Six-state clock model on the three-layer fcc(111) film, with J₁, J₁′ and J₁″

The infinite three-layer fcc(111) film consists of the integer points (x, y, z) with x − y ≡ z mod 3 and z = 0, 2 (type A) or 1 (type B), with metric R² = x² + xy + y² + 2z². Each site has an angle φ that is a multiple of 60°, and H = Σ 2J cos(φᵢ − φⱼ), counting each pair once, with couplings labelled by symmetry class.

class | R² | example | pairs per site
1 | 3 | (0,0,0) to (1,1,0), A–A | 2
1′ | 3 | (0,0,0) to (1,0,1), A–B | 2
1″ | 3 | (1,0,1) to (0,2,1), B–B | 1

Bound the ground-state energy per site, E₀, for (J₁, J₁′, J₁″) = (−2, 1, 2), (2, 2, 1) and (3, 1, −1).

With spatial averages C = ⟨2cos(φᵢ − φⱼ)⟩, the energy per site is E = 2J₁C₁ + 2J₁′C₁′ + J₁″C₁″. An inequality that holds in every state of a small cluster can be averaged over all the cluster's symmetry images. That makes it a linear constraint on these moments in any configuration, periodic or not. Below, a, b, c, … are the values on a cluster's sites, in order, and brackets give the classes of their pairs. Each step adds a constraint that the last optimum violates, and minimizes E again. The steps were picked from a wider search, with the final certificate known.

For (−2, 1, 2), E = −4C₁ + 2C₁′ + 2C₁″. Term by term, E ≥ −16 at the moments (C₁, C₁′, C₁″) = (2, −2, −2).
On the equilateral triangle a (0,0,0), b (0,−1,1), c (1,0,1) [ab, ac in class 1′; bc in 1″], with [ab] for 2cos(a − b), 3[ab] + 3[ac] + 2[bc] ≥ −8 in all 6³ states, so L₁ = 4 + 3C₁′ + C₁″ ≥ 0. It was −4 at the last optimum; now linear programming gives E ≥ −40/3 at (2, −2/3, −2).
On the equilateral triangle a (1,0,1), b (2,1,1), c (0,2,1) [all pairs in class 1″], [ab] + [ac] + [bc] ≥ −3 in all 6³ states, so L₂ = 1 + C₁″ ≥ 0. It was −1; now E ≥ −12 at (2, −1, −1).
On the regular tetrahedron a (0,0,0), b (0,−1,1), c (1,0,1), d (−1,1,1) [ab, ac, ad in 1′; bc, bd, cd in 1″], 3[ab] + 3[ac] + 3[ad] + 2[bc] + 2[bd] + 2[cd] ≥ −10 in all 6⁴ states, so L₃ = 10 + 9C₁′ + 6C₁″ ≥ 0. It was −5; now E ≥ −98/9 at (2, −4/9, −1).
On the sites of L₃, [ab] + [ac] + [ad] + 2[bc] + 2[bd] + 2[cd] ≥ −6 in all 6⁴ states, so L₄ = 2 + C₁′ + 2C₁″ ≥ 0. It was −4/9; now E ≥ −32/3 at (2, −2/3, −2/3).
The certificate is E + 32/3 = (1/6)L₃ + (1/2)L₄ + 4(2 − C₁), in which no term is negative. From above, a search of periodic cells suggests φ = 180° where 3x + z ≡ 1 mod 9; φ = 120° for 7; φ = 0° for 4; otherwise φ = 300° (9-site cell). Per cell 2cos(φᵢ − φⱼ) sums to 36 over 18, −12 over 18 and −6 over 9 pairs, which matches the optimum, so E₀ = −32/3.
Relative to the ordering energy (a uniformly random configuration’s energy minus this one’s), 32/3, the gap went 50%, 25%, 13%, 2.1%, 0, and dropping one constraint reopens it to 5.0% (L₃) or 2.1% (L₄). As C₁′ = −2/3 + (1/6)L₃ − (1/2)L₄, any configuration within ε of E₀ has −2/3 − ε ≤ C₁′ ≤ −2/3 + ε.

For (2, 2, 1), E = 4C₁ + 4C₁′ + C₁″. With L₁ to L₄, E ≥ −14 at (−2, −2, 2).
On (0,0,0), (1,1,0), (1,0,1) [ab in 1; ac, bc in 1′], 2[ab] + 3[ac] + 3[bc] ≥ −8 in all 6³ states, so L₅ = 4 + C₁ + 3C₁′ ≥ 0. It was −4; now E ≥ −34/3 at (−2, −2/3, −2/3).
On (2,−1,0), (0,0,0), (1,1,0) [all pairs in class 1], [ab] + [ac] + [bc] ≥ −3 in all 6³ states, so L₆ = 1 + C₁ ≥ 0. It was −1; now E ≥ −49/6 at (−1, −1, −1/6).
On the regular tetrahedron a (2,−1,0), b (0,0,0), c (1,1,0), d (1,0,1) [ab, ac, bc in 1; ad, bd, cd in 1′], 2[ab] + 2[ac] + 3[ad] + 2[bc] + 3[bd] + 3[cd] ≥ −10 in all 6⁴ states, so L₇ = 10 + 6C₁ + 9C₁′ ≥ 0. It was −5; now E ≥ −59/9 at (−1, −4/9, −7/9).
On the sites of L₇, 2[ab] + 2[ac] + [ad] + 2[bc] + [bd] + [cd] ≥ −6 in all 6⁴ states, so L₈ = 2 + 2C₁ + C₁′ ≥ 0. It was −4/9; now E ≥ −6 at (−2/3, −2/3, −2/3).
The certificate is E + 6 = (1/2)L₄ + (1/4)L₇ + (5/4)L₈. Take φ = 300° where x + y ≡ 0 mod 2; otherwise φ = 120° (6-site cell). Per cell 2cos(φᵢ − φⱼ) sums to −8 over 12, −8 over 12 and −4 over 6 pairs, which matches the optimum, so E₀ = −6.
Relative to the ordering energy, 6, the gap went 133%, 89%, 36%, 9.3%, 0, and dropping one constraint reopens it to 4.4% (L₇) or 9.3% (L₈). Dropping just L₄ costs nothing. For general couplings the multipliers are J₁″/2 on L₄, (4J₁′ − 2J₁ − J₁″)/12 on L₇ and (6J₁ − 4J₁′ + J₁″)/4 on L₈. Varying J₁′ alone, the proof holds for 5/4 ≤ J₁′ ≤ 13/4. Below 5/4 the structure is beaten by φ = 240° where 3x + z ≡ 1 mod 9; φ = 120° for 7; φ = 0° for 4; φ = 300° for 0, 8; φ = 180° for 2, 6; otherwise φ = 60° (9-site cell), with moments (−1, 0, −1).

For (3, 1, −1), E = 6C₁ + 2C₁′ − C₁″. With L₁ to L₈, E ≥ −8 at (−1, 0, 2).
The certificate is E + 8 = 2L₆ + 2L₈ + (2 − C₁″). Take φ = 300° where 3x + z ≡ 2 mod 9; φ = 240° for 0; φ = 180° for 8; φ = 120° for 6; φ = 60° for 5; otherwise φ = 0° (9-site cell). Per cell 2cos(φᵢ − φⱼ) sums to −18 over 18, 0 over 18 and 18 over 9 pairs, which matches the optimum, so E₀ = −8.
Relative to the ordering energy, 8, dropping one constraint reopens the gap to 25% (L₆) or 11% (L₈). For general couplings the multipliers are 2J₁ − 4J₁′ on L₆, 2J₁′ on L₈ and −J₁″ on (2 − C₁″). Varying J₁″ alone, the proof holds for J₁″ ≤ 0. Above 0 the structure is beaten by φ = 240° where 3x + z ≡ 1 mod 9; φ = 120° for 7; φ = 0° for 4; φ = 300° for 0, 8; φ = 180° for 2, 6; otherwise φ = 60° (9-site cell), with moments (−1, 0, −1).

The searches whose results were kept took 0.07 s, with candidate clusters already listed.